Where Temple's bound loses for ¹Σ⁺, ³Σ⁺ and ³Π in LiH₃⁴⁺ (line, R = 0.8 bohr)

Two electrons move in the continuum around fixed nuclei: Li, H(1), H(2) and H(3) lie on a line in that order, with spacing R, where R = 0.8. In atomic units Ĥ = h₁ + h₂ + 1/r₁₂, with h = −∇²/2 − 3/r_Li − 1/r_H(1) − 1/r_H(2) − 1/r_H(3). Energies omit the nuclear repulsion, 2·1/0.8 + 3/0.8 + 1/1.6 + 3/1.6 + 3/2.4 = 10. The point group is C∞v, of whose rotations about the z axis only multiples of 45° are used to sort the states. In each of the sectors ¹Σ⁺ (totally symmetric), ³Σ⁺ and ³Π (transforming like x), the levels are E₀ ≤ E₁ ≤ …, with each multiplet counted once. How is a trial function's residual spread over kinetic energy, and what does weighting it gain?

Bounds are rounded outwards (lower ones and ρ down, upper ones up), and gaps and percentages come from the printed numbers. Gaps, w and w·m are rounded up, and shares of ‖r‖² down.

Certified lower bounds on the levels of h include −6.880 (1σ), −4.296 (2σ), −2.900 (1π), −2.824 (3σ), −2.400 (4σ), −1.954 (2π) and −1.492 (3π). Their sums bound the levels of Ĥ, as the repulsion is positive. Bazley's projection, 1/r₁₂ ≥ (Q r₁₂ Q)⁻¹ with Q spanned by the pairs of 35 orbitals, restores part of it:

sector | some low configurations without repulsion | Bazley's E₀ ≥ | Bazley's E₁ ≥
¹Σ⁺ | (1σ)² −13.760, 1σ 2σ −11.176, 1σ 3σ −9.704 | −12.197 | −10.310
³Σ⁺ | 1σ 2σ −11.176, 1σ 3σ −9.704, 1σ 4σ −9.280 | −10.468 | −9.072
³Π | 1σ 1π −9.780, 1σ 2π −8.834, 1σ 3π −8.372 | −9.051 | −8.313

For a normalized ψ of K symmetrized correlated Gaussians, λ = ⟨Ĥ⟩ is an upper bound and r = (Ĥ − λ)ψ is the residual. If λ < ρ ≤ E₁, then (Ĥ − E₀)(Ĥ − ρ) ≥ 0, which gives Temple's E₀ ≥ λ − ‖r‖²/(ρ − λ). Even with half its kinetic energy, h is certified to stay above −12.4. So with T the electrons' kinetic energy and any s > 0, Ĥ + c ≥ (T + s)/2 for c = 24.8 + s/2. Dividing the product by Ĥ + c discounts the residual's short wavelengths, and gives the weighted bound E₀ ≥ λ − μ(ρ + c)/(ρ − λ) for a certified μ ≥ 2⟨r|(T + s)⁻¹|r⟩. Both norms are rounded up far enough to cover the rounding of λ.

Both norms come from m(t) = ⟨r|exp(−tT)|r⟩, in which kinetic energies above about 1/t are damped: ‖r‖² = m(0), and μ must be at least 2∫exp(−st)m(t)dt over t > 0. That integrand is convex, so trapezoids overestimate it, and any μ ≥ Σ w·m will do. The weight w is exp(−st) times the lengths of the intervals beside t, with 2/s for the unbounded one. Each sector's first table has m for several bases, and that sum for the largest, all rounded up. Its second compares some smaller bases' gaps with their error, estimated by the height δ of their λ above the best one.

¹Σ⁺ has ρ = −10.31, s = 5 and c = 27.3:

t | m, K = 16 | m, K = 64 | m, K = 256 | w | w·m
0 | 11.3 | 2.11 | 0.329 | 1.00×10⁻⁶ | 3.29×10⁻⁷
1×10⁻⁶ | not computed | not computed | 0.0166 | 5.00×10⁻⁶ | 8.30×10⁻⁸
5×10⁻⁶ | not computed | not computed | 0.00466 | 1.90×10⁻⁵ | 8.86×10⁻⁸
2×10⁻⁵ | not computed | 0.222 | 0.00157 | 9.50×10⁻⁵ | 1.50×10⁻⁷
0.0001 | 3.91 | 0.0757 | 0.000457 | 0.000480 | 2.20×10⁻⁷
0.0005 | 1.19 | 0.0219 | 0.000154 | 0.00190 | 2.93×10⁻⁷
0.002 | 0.401 | 0.00758 | 5.78×10⁻⁵ | 0.00941 | 5.44×10⁻⁷
0.01 | 0.109 | 0.00187 | 1.43×10⁻⁵ | 0.0457 | 6.54×10⁻⁷
0.05 | 0.0238 | 0.000293 | 1.97×10⁻⁶ | 0.148 | 2.92×10⁻⁷
0.2 | 0.00380 | 3.70×10⁻⁵ | 2.20×10⁻⁷ | 0.203 | 4.47×10⁻⁸

The sum is at most 2.70×10⁻⁶. With μ = 2.70×10⁻⁶ and λ = −12.0713744 the gap is 2.70×10⁻⁶·16.99/1.7613744 ≤ 0.0000261, against Temple's 0.329/1.7613744 ≤ 0.187. So E₀ ∈ [−12.0714005, −12.0713744].

K | λ | δ | ‖r‖² | μ | Temple gap/δ | weighted gap/δ
2 | −11.799 | 0.272 | 35.7 | 0.483 | 88 | 20
4 | −11.959 | 0.112 | 25.4 | 0.191 | 138 | 18
8 | −12.040 | 0.0314 | 16.2 | 0.0687 | 298 | 21
32 | −12.0702 | 0.00117 | 4.51 | 0.00268 | 2190 | 22
64 | −12.07124 | 0.000134 | 2.11 | 0.000350 | 8940 | 25

³Σ⁺ has ρ = −9.072, s = 5 and c = 27.3:

t | m, K = 16 | m, K = 64 | m, K = 256 | w | w·m
0 | 8.64 | 2.01 | 0.299 | 1.00×10⁻⁶ | 2.99×10⁻⁷
1×10⁻⁶ | not computed | not computed | 0.0323 | 5.00×10⁻⁶ | 1.62×10⁻⁷
5×10⁻⁶ | not computed | not computed | 0.0117 | 1.90×10⁻⁵ | 2.23×10⁻⁷
2×10⁻⁵ | not computed | 0.431 | 0.00452 | 9.50×10⁻⁵ | 4.30×10⁻⁷
0.0001 | not computed | 0.218 | 0.00159 | 0.000480 | 7.64×10⁻⁷
0.0005 | 1.52 | 0.0689 | 0.000527 | 0.00190 | 1.01×10⁻⁶
0.002 | 0.814 | 0.0205 | 0.000192 | 0.00941 | 1.81×10⁻⁶
0.01 | 0.263 | 0.00498 | 5.01×10⁻⁵ | 0.0457 | 2.29×10⁻⁶
0.05 | 0.0382 | 0.000711 | 7.38×10⁻⁶ | 0.148 | 1.10×10⁻⁶
0.2 | 0.00519 | 8.14×10⁻⁵ | 8.87×10⁻⁷ | 0.203 | 1.81×10⁻⁷

The sum is at most 8.27×10⁻⁶. With μ = 8.30×10⁻⁶ and λ = −10.458181 the gap is 8.30×10⁻⁶·18.228/1.386181 ≤ 0.000110, against Temple's 0.299/1.386181 ≤ 0.216. So E₀ ∈ [−10.458291, −10.458181].

K | λ | δ | ‖r‖² | μ | Temple gap/δ | weighted gap/δ
2 | −10.143 | 0.315 | 26.3 | 0.461 | 78 | 25
4 | −10.301 | 0.157 | 18.4 | 0.219 | 95 | 21
8 | −10.399 | 0.0592 | 13.9 | 0.0954 | 177 | 22
16 | −10.441 | 0.0172 | 8.64 | 0.0337 | 367 | 26
32 | −10.4552 | 0.00298 | 4.38 | 0.00636 | 1063 | 28

³Π has ρ = −8.313, s = 5 and c = 27.3 (its Gaussians also reach ³Φ, which Bazley's bound puts above −7.830):

t | m, K = 16 | m, K = 64 | m, K = 256 | w | w·m
0 | 5.47 | 1.36 | 0.494 | 5.00×10⁻⁶ | 2.47×10⁻⁶
5×10⁻⁶ | not computed | not computed | 0.0187 | 2.00×10⁻⁵ | 3.74×10⁻⁷
2×10⁻⁵ | not computed | 0.156 | 0.00669 | 9.50×10⁻⁵ | 6.36×10⁻⁷
0.0001 | 1.50 | 0.0639 | 0.00235 | 0.000480 | 1.13×10⁻⁶
0.0005 | 0.573 | 0.0223 | 0.000956 | 0.00190 | 1.82×10⁻⁶
0.002 | 0.284 | 0.00903 | 0.000435 | 0.00941 | 4.10×10⁻⁶
0.01 | 0.0863 | 0.00293 | 0.000145 | 0.0457 | 6.63×10⁻⁶
0.05 | 0.0208 | 0.000585 | 3.02×10⁻⁵ | 0.148 | 4.47×10⁻⁶
0.2 | 0.00336 | 7.56×10⁻⁵ | 3.86×10⁻⁶ | 0.203 | 7.84×10⁻⁷

The sum is at most 2.25×10⁻⁵. With μ = 2.25×10⁻⁵ and λ = −9.034407 the gap is 2.25×10⁻⁵·18.987/0.721407 ≤ 0.000593, against Temple's 0.494/0.721407 ≤ 0.685. So E₀ ∈ [−9.035000, −9.034407].

K | λ | δ | ‖r‖² | μ | Temple gap/δ | weighted gap/δ
2 | −8.802 | 0.232 | 22.2 | 0.352 | 196 | 59
4 | −8.936 | 0.0984 | 15.8 | 0.135 | 258 | 42
8 | −9.005 | 0.0294 | 10.6 | 0.0480 | 521 | 45
32 | −9.0332 | 0.00121 | 3.24 | 0.00275 | 3718 | 60

At most 2.72 m(t) of ‖r‖² can lie at kinetic energies T < 1/t, so the rest lies higher. That share is shown for the largest basis, using a lower bound on its ‖r‖². The table also gives the factors by which the error and the two norms fall as K grows, and the enclosure's width relative to the ionization energy (the ion's ground energy, from a separate trial function, less this level's upper bound: −6.878 + 12.071 = 5.193 for ¹Σ⁺, −6.878 + 10.458 = 3.580 for ³Σ⁺, −6.878 + 9.034 = 2.156 for ³Π).

sector | share of ‖r‖² | K | δ falls by | μ by | ‖r‖² by | width | seconds for the largest basis
¹Σ⁺ | 1 − 2.72·0.0166/0.328 ≥ 86% at T > 1000000 | 8 → 64 | 234 | 196 | 7.7 | 0.00050% | 63
³Σ⁺ | 1 − 2.72·0.0323/0.298 ≥ 70% at T > 1000000 | 8 → 32 | 20 | 15 | 3.2 | 0.0031% | 64
³Π | 1 − 2.72·0.0187/0.492 ≥ 89% at T > 200000 | 4 → 32 | 81 | 49 | 4.9 | 0.028% | 110